Zero-point energy of ⁸⁸Sr²⁷Al from local energies

The ²Π state of ⁸⁸Sr²⁷Al, not rotating and with electron spin ignored, is modelled in cm⁻¹ on the whole line by

H = −2.09 d²/dx² + V, V = 2488y² + 710y³ + 180y⁴, y = 1 − e⁻ˣ < 1.

Here x = 1.6(r − 3.371) for a bond length r in Å, and the reduced mass 20.645 u gives the kinetic coefficient K = 2.09. V was fitted to CCSD(T)/def2-TZVPP energies from 3.01 to 4.03 Å (rms error 0.7 cm⁻¹ about its unrounded minimum) and made to keep a single well outside that range; the rounded numbers define H.

Enclose the lowest eigenvalue E₀, and test the spectroscopic formulas for ⁸⁸Sr²⁷Al against it. All claims are about this model, not about experiment.

Bounds, including any figure marked "at least", are rounded outwards (lower ones down, upper ones up). Slacks and percentages come from the printed numbers.

Expanding, V = 2488(x² − 0.7146x³ + 0.2276x⁴ + …). Perturbation theory then gives levels Y₀₀ + ωₑ(v + ½) − ωₑxₑ(v + ½)², with ωₑ = 2√(2.09·2488) = 144.22094, ωₑxₑ = 1.28768 and Dunham's constant Y₀₀ = −0.05508.

A Morse curve D(y − η)² has levels (2v + 1)√(KD)(1 − η) − K(v + ½)². With D = 1800.9 and η = −0.0072, V minus that curve is about −0.09336 − 25.93y + 687.1y² + 710y³ + 180y⁴, which is at least −0.334 (lowest at y = 0.018). So

E₀ ≥ √(2.09·1800.9)·1.0072 − 2.09/4 − 0.334 ≥ 60.93.

For A = d/dx + W(y), H = K A†A + U with U = V − KW² + K(1 − y)dW/dy, so E₀ ≥ min U. A linear W repeats the Morse comparison. A term wy² in W would cancel the 710y³ at w ≈ 4.93, and keeps U bounded below for |w| < √(180/2.09) = 9.28. Take

W = −0.3571 + 34.437y + 4.91y²,
U ≈ 71.7068 − 0.04618y − 3.74y² + 3.222y³ + 129.6y⁴.

U has minima 71.6795 at y = −0.127 and 71.6796 at y = 0.114, so E₀ ≥ 71.679. That removes 99% of the Morse bound's slack. It is still 0.056 under the best upper bound below, 71.7348822. In an uncertified grid solution the discarded K⟨A†A⟩ accounts for 0.00014 cm⁻¹, and the rest is the mean of U above the bound.

From above, take φ = exp(−34.21x − 34.5e⁻ˣ). Integrating by parts, 69⟨yⁿ⁺¹⟩ = (0.58 − n)⟨yⁿ⟩ + n⟨yⁿ⁻¹⟩, so ⟨y⟩ = 0.008406, ⟨y²⟩ = 0.0144416, ⟨y³⟩ = −5.36×10⁻⁵ and ⟨y⁴⟩ = 0.0006298. The kinetic energy is 2.09·34.21/2, and

E₀ ≤ ⟨H⟩ ≈ 35.7495 + 35.9307 − 0.0380 + 0.1134, at most 71.756.

The local energy Hφ/φ ≈ 71.929 − 30.28y + 0.3775y² + 710y³ + 180y⁴ has variance σ² = 9.0633. Also V ≥ 1826(y + 0.021)² − 3, which puts E₁ above 181.5. Temple's inequality, E₀ ≥ ⟨H⟩ − σ²/(E₁ − ⟨H⟩), then lowers ⟨H⟩ by 9.0633/(181.5 − 71.756) ≈ 0.0826, to E₀ ≥ 71.672.

Now multiply φ by a polynomial F(y). Any positive ψ gives Barta's bound E₀ ≥ min Hψ/ψ, which is the factorization with W = −ψ′/ψ; a linear program chooses F for it. Temple's bound uses the F of lowest energy (Ritz's). Each slack is the distance below 71.7348822, relative to the anharmonic shift |E₀ − ωₑ/2| = 0.376.

degree ≤ | Barta | slack | Temple | slack | Ritz (upper) | time
0 | −4430.84 | 1200000% | 71.672 | 17% | 71.756 | 200 ms
2 | −2199.43 | 604000% | 71.679 | 15% | 71.755 | 400 ms
4 | −794.59 | 230000% | 71.73444 | 0.12% | 71.734952 | 500 ms
6 | −27.96 | 26500% | 71.7348764 | 0.0015% | 71.7348830 | 800 ms
8 | 71.7302 | 1.2% | 71.7348818 | 0.00011% | 71.7348822 | 0.96 s

Barta's certificate for degree ≤ 6 is F = 1 + 4.2y + 22.48y² + 56.83y³ + 70.52y⁴ + 40.485y⁵ + 8.941y⁶. Its local energy dips to −27.957 at y = −2.814, −27.275 at y = −1.388, −27.569 at y = −0.575 and −27.842 at y = −0.041, while φ has an rms width of 0.12 in y. Sturm's theorem shows that neither F nor (H + 27.96)(Fφ)/φ has a root with y ≤ 1.

Barta's bound passes Temple's for φ alone at degree 8. For ⁸⁸Sr²⁷Al the best enclosure is 71.7348818 ≤ E₀ ≤ 71.7348822 cm⁻¹. Hence ωₑ/2 = 72.110 is too high by at least 0.37, ωₑ/2 − ωₑxₑ/4 = 71.7886 is too high by at least 0.053 and ωₑ/2 − ωₑxₑ/4 + Y₀₀ = 71.73347 is too low by at least 0.0014.

Gaps and ratios use the printed bounds unless stated. Intermediate decimals and uncertified values are each rounded from full precision, but the tested formulas use the printed constants. The final lower bound is the table's at degree 8, and the worked certificates are lower rungs.